12 repelling beads joined by 11 springs into a tree

Classical beads a to l move in three dimensions. Each of the springs ab, bc, bl, cd, ck, de, dh, di, dj, ef, eg has the energy r²/2, and each of the 66 pairs of beads adds 1/r, r being their distance. Springs can cross. Enclose the lowest energy E₀.

Bounds are rounded outwards (lower ones down, upper ones up), the best c down, and energies in other dimensions up. Unless stated otherwise, gaps come from the printed bounds.

For any w > 0, 1/r ≥ m(w) − wr²/2 with m = (3/2)w^(1/3), and equality at w = 1/r³. Giving each pair a weight w leaves Σ m(w) plus a quadratic form in the positions, with the matrix Ω = L − L(w), where L is the springs' graph Laplacian and L(w) that of the weights. So Ω ⪰ 0 proves E₀ ≥ Σ m(w).

Equal weights. The degrees are 1, 3, 3, 5, 3, 1, 1, 1, 1, 1, 1, 1, and det(λ − L) = λ(λ − 1)⁴(λ⁷ − 18λ⁶ + 123λ⁵ − 400λ⁴ + 631λ³ − 442λ² + 129λ − 12). Its lowest nonzero root, 0.1724, must cover the eigenvalue 12w of L(w), so w = 0.01436 (rounded down) and E₀ ≥ 24.06.

Paths. There are 11, 19, 20, 12, 4 pairs at graph distances D = 1, 2, 3, 4, 5. Try w = c/D³. By Cauchy–Schwarz a pair's r² is at most D times the sum of r² along a shortest path, so it loads each spring there by c/D², shared equally among such paths. The loads, divided by c, are
cd: 1 + 6/4 + 12/9 + 12/16 + 4/25 = 4.7433
de: 1 + 6/4 + 10/9 + 6/16 + 4/25 = 4.1461
bc: 1 + 4/4 + 8/9 + 10/16 + 4/25 = 3.6739
dh di dj: 1 + 4/4 + 4/9 + 2/16 = 2.5694
ck: 1 + 2/4 + 6/9 + 2/16 = 2.2917
ef eg: 1 + 2/4 + 4/9 + 2/16 + 2/25 = 2.1494
ab bl: 1 + 2/4 + 2/9 + 4/16 + 2/25 = 2.0522
Loads up to 1 keep Ω ⪰ 0, so c ≈ 0.2108. The unrounded c gives m ≈ 0.8928, 0.4464, 0.2976, 0.2232, 0.1786 and E₀ ≥ 27.64. Testing Ω directly allows c = 0.3176, for 31.69.

Free weights. E is convex in the Gram matrix of the beads, so its minimum in 11 dimensions is easy to find, and its unrounded distances give the best w, here rounded down.
pairs | D | r | w | m | r in 3D
ab bl | 1 | 1.254 | 0.507 | 1.1961 | 1.25
bc | 1 | 1.715 | 0.198 | 0.8743 | 1.72
cd | 1 | 2.014 | 0.122 | 0.7440 | 2.04
ck | 1 | 1.234 | 0.532 | 1.2154 | 1.23
de | 1 | 1.876 | 0.151 | 0.7988 | 1.92
dh di dj | 1 | 1.334 | 0.421 | 1.1242 | 1.29–1.33
ef eg | 1 | 1.277 | 0.479 | 1.1736 | 1.28
ac cl | 2 | 2.751 | 0.048 | 0.5451 | 2.76
al | 2 | 1.764 | 0.182 | 0.8501 | 1.76
bd | 2 | 3.618 | 0.0211 | 0.4145 | 3.66
bk | 2 | 2.162 | 0.0989 | 0.6937 | 2.15
ce | 2 | 3.616 | 0.0211 | 0.4145 | 3.89
ch ci cj | 2 | 2.639 | 0.0543 | 0.5680 | 2.44–2.68
df dg | 2 | 2.940 | 0.0393 | 0.5100 | 2.99
dk | 2 | 2.774 | 0.0468 | 0.5406 | 2.81
eh ei ej | 2 | 2.435 | 0.0692 | 0.6158 | 2.23–2.49
fg | 2 | 1.749 | 0.186 | 0.8562 | 1.73
hi hj ij | 2 | 2.056 | 0.115 | 0.7294 | 1.99–2.55
ad dl | 3 | 4.576 | 0.0104 | 0.3274 | 4.61
ak kl | 3 | 3.057 | 0.035 | 0.4907 | 3.04
be | 3 | 5.219 | 0.00703 | 0.2873 | 5.55
bh bi bj | 3 | 4.055 | 0.015 | 0.3699 | 3.90–3.94
cf cg | 3 | 4.582 | 0.0103 | 0.3264 | 4.76–5.03
ek | 3 | 4.106 | 0.0144 | 0.3649 | 4.38
fh fi fj gh gi gj | 3 | 3.367 | 0.0262 | 0.4455 | 3.10–3.76
hk ik jk | 3 | 3.380 | 0.0258 | 0.4432 | 3.04–3.76
ae el | 4 | 6.145 | 0.0043 | 0.2439 | 6.50
ah ai aj hl il jl | 4 | 4.953 | 0.00823 | 0.3028 | 4.63–5.09
bf bg | 4 | 6.144 | 0.00431 | 0.2441 | 6.47–6.63
fk gk | 4 | 4.988 | 0.00805 | 0.3006 | 4.97–5.63
af ag fl gl | 5 | 7.044 | 0.00286 | 0.2129 | 7.42–7.54
Ω has the diagonal 0.183, 1.607, 1.847, 3.297, 1.632, 0.189, 0.189, 0.116, 0.116, 0.116, 0.144, 0.183, and exact elimination finds only the positive pivots 0.183, 0.278, 0.210, 0.521, 0.880, 0.002, 0.0007, 0.0006, 0.0006, 0.0005, 0.0003. So E₀ ≥ 35.66. Weights of 14 digits (0.02 s) give 35.68, and with the best of 150 descents in 3D,
35.68 ≤ E₀ ≤ 35.80.

Relative to the upper bound, the gap is 33% with equal weights, 23% with paths, 11% with the best c and 0.34% with free weights. The relaxed optimum spans 7 dimensions (numerically), with Σx² = 67.7, 5.64, 2.47, 2.11, 2.11, 1.56, 1.53 along its principal axes. The trial has Σx² = 75.9, 6.45, 4.80. Of the gap, from unrounded values, 0.1% is the quadratic form Ω, and the tangents lose 99.9%, led by the rows of hi (33.7%), fh (13.6%) and hk (13.0%). The best energies found in 1D (43.73) and in 2D (36.25) obey the same bound.